Two-electron density-matrix bounds for H₃SiCHNH with C–N at 1.8 Å, (8e, 8o)

The model geometry is Cs, with these bond lengths in Å: C–N 1.27; Si–C 1.90; N–H1 1.02; C–H2 1.10; Si–H3 1.49; Si–H4, Si–H5 1.49. Angles: N–C–Si 127°, H2–C–Si 118°, H3–Si–C 108°, H4–Si–C 110°, H1–N–C 112°. Dihedrals: H4–Si–C–N −120°, N–C–Si–H3 0°, H1–N–C–Si 0°, H2–C–Si–H3 180°. From there C–N is set to 1.8 Å, the pieces moving rigidly. H is the Coulomb Hamiltonian of 8 electrons in the 8 natural orbitals of a ¹A′ CASSCF/cc-pVDZ solution, with 12 inner orbitals (10 a′, 2 a″) kept full. This finite model is defined by its integrals in double precision, and its lower bounds say nothing about the continuum.

Orbitals (Cs labels; main atomic weights):
1 (a′): σ(Si–C, Si–H3); H3 1s 34%, Si 3p 26%, Si 3s 16%
2 (a′): σ(Si–C, Si–H3); Si 3p 34%, C 2p 26%, H3 1s 21%
3 (a′): σ(C–N); N 2p 53%, C 2p 36%
4 (a″): π(C–N); N 2p 53%, C 2p 44%
5 (a″): π*(C–N); C 2p 52%, N 2p 47%
6 (a′): σ*(C–N); N 2p 41%, C 2p 36%
7 (a′): σ*(Si–C, Si–H3); Si 3s 30%, H3 1s 23%, Si 3p 20%
8 (a′): σ*(Si–C, Si–H3); Si 3p 53%, H3 1s 19%, non-valence 11%

The determinant Φ with occupations |22220000⟩ lies at −383.9388 hartree. E is H's lowest singlet eigenvalue, in millihartree (mEh) from there, and −E will be called the correlation energy. How closely does each positivity condition bound E, and what does it forbid?

Energy bounds are rounded outwards (lower ones down, upper ones up). The gaps and percentages that follow come from the printed numbers, and are rounded down where marked ≥.

⟨H⟩ is linear in the one- and two-electron density matrices (the moments), so its minimum under conditions that every state obeys is a lower bound, here certified in interval arithmetic. The minimizing moments are called the optimum. With annihilators a, occupations n = a†a and their total N, ⟨B†B⟩ ≥ 0 for any linear combination B of monomials aa (D), a†a† (Q) or a†a (G). For aaa (T1) or a†aa (T2), the three-electron terms cancel in ⟨B†B + BB†⟩ ≥ 0. The moments are spin-invariant, and obey the sum rules ⟨X(N − 8)⟩ = ⟨XS_z⟩ = 0 for X = 1 or a†a. So the 8 electrons form 10 singlet and 18 triplet pairs, as do the 8 holes. The 616 distinct moments fill blocks of these sizes.
operators | A′ | A″
D, Q, spin 0 | 24 | 12
D, Q, spin 1 | 16 | 12
G, spin 0 | 40 | 24
G, spin 1 | 40 | 24
T1, spin 1/2 | 94 | 74
T1, spin 3/2 | 26 | 30
T2, spin 1/2 | 288 | 224
T2, spin 3/2 | 120 | 104

H couples Φ by V = 178 mEh to a function with occupations |22202000⟩ that lies Δ = 280 above it, so those two alone reach about Δ/2 − √(V² + Δ²/4) = −86. Full CI (924 ¹A′ functions) gives a state Ψ with the leading weights |22220000⟩ 0.802, |22202000⟩ 0.118, |22111100⟩ 0.029, |22020200⟩ 0.019, |22002200⟩ 0.0083, |11220011⟩ 0.0053 and occupations 1.983, 1.977, 1.912, 1.707, 0.293, 0.090, 0.023, 0.016. Ψ proves E ≤ −174.387 and is numerically exact, so a lower bound's gap to that is its own slack. Among cheaper upper bounds, CISD (87 functions) gives −155.4, CISDT (299 functions) gives −155.9 and CISDTQ (625 functions) gives −173.76.

In the ladder, Pauli caps each spin orbital at one electron. An eigenvalue is the least value of a condition's mean square over B with coefficients of norm 1, and the last column has those below −10⁻⁵ of the next two conditions, at each optimum.
conditions | E ≥ | gap | gap over −E | seconds | eigenvalues
D | −3438 | 3263.613 | 1871% | 0.7 | Q −3.0, G −12
D+Pauli | −3142 | 2967.613 | 1702% | 0.2 | Q −1.0, G −6.0
DQ | −1191 | 1016.613 | 583% | 0.2 | G −3.0, T1 −0.50
DG | −193.20 | 18.813 | 11% | 0.3 | Q −0.063, T1 −0.062
DQG | −187.40 | 13.013 | 7.5% | 0.4 | T1 −0.013, T2 −0.023
DQG+T1 | −178.95 | 4.563 | 2.6% | 0.9 | T2 −0.0054
DQG+T2 | −175.590 | 1.203 | 0.69% | 6.6 | T1 −0.00004
DQG+T1+T2 | −175.588 | 1.201 | 0.69% | 6.6 | –

D alone lets orbital 3 [σ(C–N)] hold 3.29 electrons, and Pauli closes 9.1% of the D gap.

The D+Pauli optimum violates Q, for example on orbital 3 [σ(C–N)]. For B = a†₃↑a†₃↓, B†B = (1−n₃↑)(1−n₃↓) = 1 − n₃↑ − n₃↓ + n₃↑n₃↓ has the mean 0.028 in Ψ, but −0.961 in that optimum. In all, Q closes 66% of the D+Pauli gap. Imposing this inequality alone gives E ≥ −2918, or 11% of the gain from Q.

The DQ optimum violates G, for example on orbitals 1 [σ(Si–C, Si–H3)], 6 [σ*(C–N)] and 7 [σ*(Si–C, Si–H3)]. Take B₁ = a†₁↑a₆↑ and B₂ = a†₇↑a₆↑.
rounded mean of | Ψ | DQ
B₁†B₁ = (1−n₁↑)n₆↑ = n₆↑ − n₁↑n₆↑ | 0.001 | −0.142
B₂†B₂ = n₆↑(1−n₇↑) = n₆↑ − n₆↑n₇↑ | 0.044 | −0.236
B₁†B₂ = −n₆↑a†₇↑a₁↑ | 0.000 | 0.688
The last column's −0.236 for B₂ is already impossible, and the cross term makes it worse. For B = B₁ − B₂, ⟨B†B⟩ = −0.142 − 0.236 − 2×0.688 = −1.754, against 0.045 in Ψ. In all, G closes 99% of the DQ gap. Imposing this 2×2 block alone gives E ≥ −1183, or 0.8% of the gain from G. All of G on these 3 orbitals gives E ≥ −1174, or 1.7% of that gain.

The DG optimum violates Q, for example on orbitals 2 [σ(Si–C, Si–H3)], 4 [π(C–N)] and 5 [π*(C–N)]. Take B₁ = a†₅↑a†₅↓, B₂ = a†₄↑a†₄↓ and B₃ = a†₂↑a†₂↓.
rounded mean of | Ψ | DG
B₁†B₁ = (1−n₅↑)(1−n₅↓) = 1 − n₅↑ − n₅↓ + n₅↑n₅↓ | 0.837 | 0.842
B₂†B₂ = (1−n₄↑)(1−n₄↓) = 1 − n₄↑ − n₄↓ + n₄↑n₄↓ | 0.130 | 0.139
B₃†B₃ = (1−n₂↑)(1−n₂↓) = 1 − n₂↑ − n₂↓ + n₂↑n₂↓ | 0.006 | 0.005
B₁†B₂ = a₅↓a₅↑a†₄↑a†₄↓ = a†₄↑a†₄↓a₅↓a₅↑ | −0.327 | −0.333
B₁†B₃ = a₅↓a₅↑a†₂↑a†₂↓ = a†₂↑a†₂↓a₅↓a₅↑ | −0.012 | −0.048
B₂†B₃ = a₄↓a₄↑a†₂↑a†₂↓ = a†₂↑a†₂↓a₄↓a₄↑ | 0.005 | −0.013
For B = B₁ + 2B₂ + 2B₃, the last column gives ⟨B†B⟩ = 0.842 + 4×0.139 + 4×0.005 − 4×0.333 − 4×0.048 − 8×0.013 = −0.210, against 0.065 in Ψ. In all, Q closes 31% of the DG gap. Imposing this 3×3 block alone gives E ≥ −193.12, or 1.4% of the gain from Q. All of Q on these 3 orbitals gives E ≥ −193.04, or 2.8% of that gain.

The DQG optimum violates T1, for example on orbitals 3 [σ(C–N)], 4 [π(C–N)], 5 [π*(C–N)] and 6 [σ*(C–N)]. Take B₁ = a₅↓a₅↑a₃↑ and B₂ = a₆↑a₅↑a₄↓ (braces are anticommutators).
rounded mean of | Ψ | DQG
{B₁†, B₁} = n₃↑n₅↑n₅↓ + (1−n₃↑)(1−n₅↑)(1−n₅↓) = 1 − n₃↑ − n₅↑ − n₅↓ + n₃↑n₅↑ + n₃↑n₅↓ + n₅↑n₅↓ | 0.141 | 0.155
{B₂†, B₂} = n₄↓n₅↑n₆↑ + (1−n₄↓)(1−n₅↑)(1−n₆↑) | 0.003 | −0.001
{B₁†, B₂} = [n₅↑ + (1−n₅↑)]a†₃↑a†₅↓a₆↑a₄↓ = a†₃↑a†₅↓a₆↑a₄↓ | −0.016 | −0.027
The last column's −0.001 for B₂ is already impossible, and the cross term makes it worse. For B = B₁ + 4B₂, ⟨B†B + BB†⟩ = 0.155 − 16×0.001 − 8×0.027 = −0.077, against 0.061 in Ψ. In all, T1 closes 65% of the DQG gap. Imposing this 2×2 block alone gives E ≥ −187.00, or 4.7% of the gain from T1. All of T1 on these 4 orbitals gives E ≥ −184.88, or 30% of that gain.

The DQG optimum violates T2, for example on orbitals 3 [σ(C–N)], 4 [π(C–N)], 5 [π*(C–N)] and 6 [σ*(C–N)]. Take B₁ = a†₆↓a₅↓a₅↑ and B₂ = a†₃↓a₅↓a₄↑.
rounded mean of | Ψ | DQG
{B₁†, B₁} = n₅↑n₅↓(1−n₆↓) + (1−n₅↑)(1−n₅↓)n₆↓ = n₆↓ + n₅↑n₅↓ − n₅↑n₆↓ − n₅↓n₆↓ | 0.142 | 0.154
{B₂†, B₂} = (1−n₃↓)n₄↑n₅↓ + n₃↓(1−n₄↑)(1−n₅↓) | 0.004 | −0.002
{B₁†, B₂} = [n₅↓ + (1−n₅↓)]a†₃↓a†₅↑a₆↓a₄↑ = a†₃↓a†₅↑a₆↓a₄↑ | −0.016 | −0.027
The last column's −0.002 for B₂ is already impossible, and the cross term makes it worse. For B = B₁ + 4B₂, ⟨B†B + BB†⟩ = 0.154 − 16×0.002 − 8×0.027 = −0.094, against 0.078 in Ψ. In all, T2 closes 91% of the DQG gap. Imposing this 2×2 block alone gives E ≥ −186.92, or 4.1% of the gain from T2. All of T2 on these 4 orbitals gives E ≥ −184.23, or 27% of that gain.

The DQG+T1 optimum violates T2, for example on orbitals 3 [σ(C–N)], 5 [π*(C–N)], 6 [σ*(C–N)] and 7, 8 [σ*(Si–C, Si–H3)]. Take B₁ = a†₃↓a₆↑a₃↑, B₂ = a†₅↓a₆↑a₅↑, B₃ = a†₈↓a₈↑a₆↑ and B₄ = a†₇↓a₇↑a₆↑.
rounded mean of | Ψ | DQG+T1
{B₁†, B₁} = n₃↑(1−n₃↓)n₆↑ + (1−n₃↑)n₃↓(1−n₆↑) = n₃↓ − n₃↑n₃↓ + n₃↑n₆↑ − n₃↓n₆↑ | 0.00886 | 0.00763
{B₂†, B₂} = n₅↑(1−n₅↓)n₆↑ + (1−n₅↑)n₅↓(1−n₆↑) | 0.00360 | 0.00521
{B₃†, B₃} = n₆↑n₈↑(1−n₈↓) + (1−n₆↑)(1−n₈↑)n₈↓ | 0.00443 | 0.00445
{B₄†, B₄} = n₆↑n₇↑(1−n₇↓) + (1−n₆↑)(1−n₇↑)n₇↓ | 0.00486 | 0.00425
{B₁†, B₂} = [n₆↑ + (1−n₆↑)]a†₃↑a†₅↓a₅↑a₃↓ = a†₃↑a†₅↓a₅↑a₃↓ | 0.00427 | 0.00548
{B₁†, B₃} = −[n₆↑ + (1−n₆↑)]a†₃↑a†₈↓a₈↑a₃↓ = −a†₃↑a†₈↓a₈↑a₃↓ | 0.00004 | 0.00012
{B₁†, B₄} = −[n₆↑ + (1−n₆↑)]a†₃↑a†₇↓a₇↑a₃↓ = −a†₃↑a†₇↓a₇↑a₃↓ | −0.00017 | −0.00085
{B₂†, B₃} = −[n₆↑ + (1−n₆↑)]a†₅↑a†₈↓a₈↑a₅↓ = −a†₅↑a†₈↓a₈↑a₅↓ | 0.00033 | 0.00046
{B₂†, B₄} = −[n₆↑ + (1−n₆↑)]a†₅↑a†₇↓a₇↑a₅↓ = −a†₅↑a†₇↓a₇↑a₅↓ | 0.00070 | 0.00128
{B₃†, B₄} = [n₆↑ + (1−n₆↑)]a†₇↓a†₈↑a₈↓a₇↑ = a†₇↓a†₈↑a₈↓a₇↑ | −0.00373 | −0.00348
For B = B₁ − B₂ + B₃ + B₄, the last column gives ⟨B†B + BB†⟩ = 0.00763 + 0.00521 + 0.00445 + 0.00425 − 2×0.00548 + 2×0.00012 − 2×0.00085 − 2×0.00046 − 2×0.00128 − 2×0.00348 = −0.00132, against 0.00343 in Ψ. In all, T2 closes 74% of the DQG+T1 gap. Imposing this 4×4 block alone gives E ≥ −178.91, or 1.2% of the gain from T2. All of T2 on these 5 orbitals gives E ≥ −178.89, or 1.8% of that gain.

The optima's moments, here and above, are uncertified. In this selection, n with no arrow counts both spins, and S is an orbital's spin.
rounded mean of | Ψ | DQG+T1+T2 | DQG+T1 | DQG | DQ
n₁ | 1.983 | 1.983 | 1.982 | 1.979 | 1.000
n₂ | 1.977 | 1.976 | 1.974 | 1.973 | 1.000
n₃ | 1.912 | 1.907 | 1.905 | 1.901 | 1.000
n₄ | 1.707 | 1.712 | 1.718 | 1.700 | 1.000
n₅ | 0.293 | 0.289 | 0.284 | 0.302 | 1.000
n₆ | 0.090 | 0.094 | 0.097 | 0.100 | 1.000
n₇ | 0.023 | 0.023 | 0.024 | 0.025 | 1.000
n₈ | 0.016 | 0.016 | 0.016 | 0.019 | 1.000
a†₅↑a†₅↓a₄↓a₄↑ | −0.327 | −0.324 | −0.321 | −0.334 | −0.001
a†₆↑a†₆↓a₃↓a₃↑ | −0.157 | −0.161 | −0.160 | −0.172 | −0.056
a†₇↑a†₇↓a₂↓a₂↑ | −0.054 | −0.054 | −0.056 | −0.059 | −0.006
S₅·S₆ | −0.019 | −0.020 | −0.020 | −0.021 | 0.000
S₃·S₄ | −0.019 | −0.020 | −0.020 | −0.021 | −0.008

So −175.588 ≤ E ≤ −174.387. CISD provably holds at least 155.4/187.40 ≥ 82.9% of the correlation energy by DQG, and 155.4/175.588 ≥ 88.5% by DQG+T1+T2.